A strict-correlation bound on the ground state of three electrons hopping on 8 sites of a square lattice

A finite lattice model has three spin-polarized electrons, at most one per site. The sites are A (0,0), B (1,0), C (0,1), D (1,1), E (0,2), F (1,2), G (0,3), H (1,3):

  A B
  C D
  E F
  G H

The Coulomb pair energy 100/r is rounded to w = 100, 71, 50, 45, 33, 32 at squared distances r² = 1, 2, 4, 5, 9, 10. A trap 20r² around C gives the rounded site energies v = A 20, B 40, C 0, D 20, E 20, F 40, G 80, H 100. With n_i counting the particles on site i, the Hamiltonian is Ĥ = T + Σ v_i n_i + W, where W is the total repulsion and T hops with amplitude −t = −10 along the bonds AB, AC, BD, CD, CE, DF, EF, EG, FH, GH. E₀ is its lowest eigenvalue.

Bounds are rounded outwards (lower ones down, upper ones up). Gaps come from the printed numbers.

The pair energies are
    B   C   D   E   F   G   H
A 100 100  71  50  45  33  32
B      71 100  45  50  32  33
C         100 100  71  50  45
D              71 100  45  50
E                 100 100  71
F                      71 100
G                         100

Upper bounds. Without hopping, the best configuration (list of occupied sites) is ADE, with repulsion 71 + 50 + 71 = 192 and site energy 60, so E₀ ≤ 252. A trial vector from diagonalizing 56 states gives E₀ ≤ 232.02, with ⟨n⟩ = A 0.92, B 0.12, C 0.08, D 0.79, E 0.75, F 0.13, G 0.18, H 0.02 (rounding makes them total 2.99). Gaps are relative to the 19.98 that hopping gains.

Lower bounds. For any potential u, Ĥ = (T + Σ (v_i + u_i) n_i) + (W − Σ u_i n_i). The first part describes free fermions, and is at least the sum of its lowest filled levels, which are rounded down here. The second is classical, and is at least its minimum over the 56 configurations.
1. Take u = 0. The filled levels sum to −11.59 + 14.97 + 16.69 = 20.07. The classical minimum is 149, at ADG (tied with AFG, BCH and BEH). So E₀ ≥ 169.07 (gap 315%).
2. Take u = −v, which leaves bare hopping. The filled levels sum to −26.19 − 16.19 − 6.19 = −48.57. The classical minimum is 192 + 60 = 252, at ADE. So E₀ ≥ 203.43 (gap 143%).
3. Take the mean field of the trial occupations, Σ_{j≠i} w_ij ⟨n_j⟩, rounded and shifted: u = (0, 97, 148, 35, 22, 96, 34, 35). The filled levels sum to 18.27 + 38.46 + 52.06 = 108.79. The classical minimum is 192 − 341 = −149, at BCF. So E₀ ≥ −40.21 (gap 1363%).
4. Maximize over u, which is Kohn–Sham theory with the strictly correlated functional, and round: u = (48, 32, 70, 50, 47, 43, 4, 0). The filled levels sum to 45.82 + 58.29 + 66.41 = 170.52. The classical minimum is 192 − 145 = 47, at ADE (tied with ADG, BCF, BCG and BCH). So E₀ ≥ 217.52 (gap 73%).

Before u is rounded, mixtures of the free ground states and of the classical minima share one density, A 0.66, B 0.34, C 0.34, D 0.66, E 0.63, F 0.23, G 0.11, H 0.03 (uncertified). The determinant of the filled levels is itself a trial state, with energy at most 245.6. The gap of 14.50 has two sources: the trial vector lies 6.94 above step 4's sum of levels and 7.56 above its classical minimum. Eight of the vector's likeliest configurations are
configuration | repulsion W | Σu | W − Σu above its minimum | probability
ADE | 71 + 50 + 71 = 192 | 145 | 0 | 0.566
ADG | 71 + 33 + 45 = 149 | 102 | 0 | 0.130
AEF | 50 + 45 + 100 = 195 | 138 | 10 | 0.064
ABE | 100 + 50 + 45 = 195 | 127 | 21 | 0.054
ADF | 71 + 45 + 100 = 216 | 141 | 28 | 0.023
BDE | 100 + 45 + 71 = 216 | 129 | 40 | 0.021
ACE | 100 + 50 + 100 = 250 | 165 | 38 | 0.018
AFG | 45 + 33 + 71 = 149 | 95 | 7 | 0.017

Changing the hopping, with u optimized anew and each gap relative to that hopping's gain:
t | E₀ ≥, with u = 0 | E₀ ≥, best u | E₀ ≤ | gap
2 | 187.9 | 248.39 | 251.01 | 265%
5 | 183.0 | 237.83 | 246.18 | 143%
10 | 169.0 | 217.52 | 232.02 | 73%
20 | 131.8 | 173.61 | 193.26 | 33%
50 | 0.1 | 35.74 | 56.80 | 11%
200 | −716.0 | −682.99 | −663.84 | 2.1%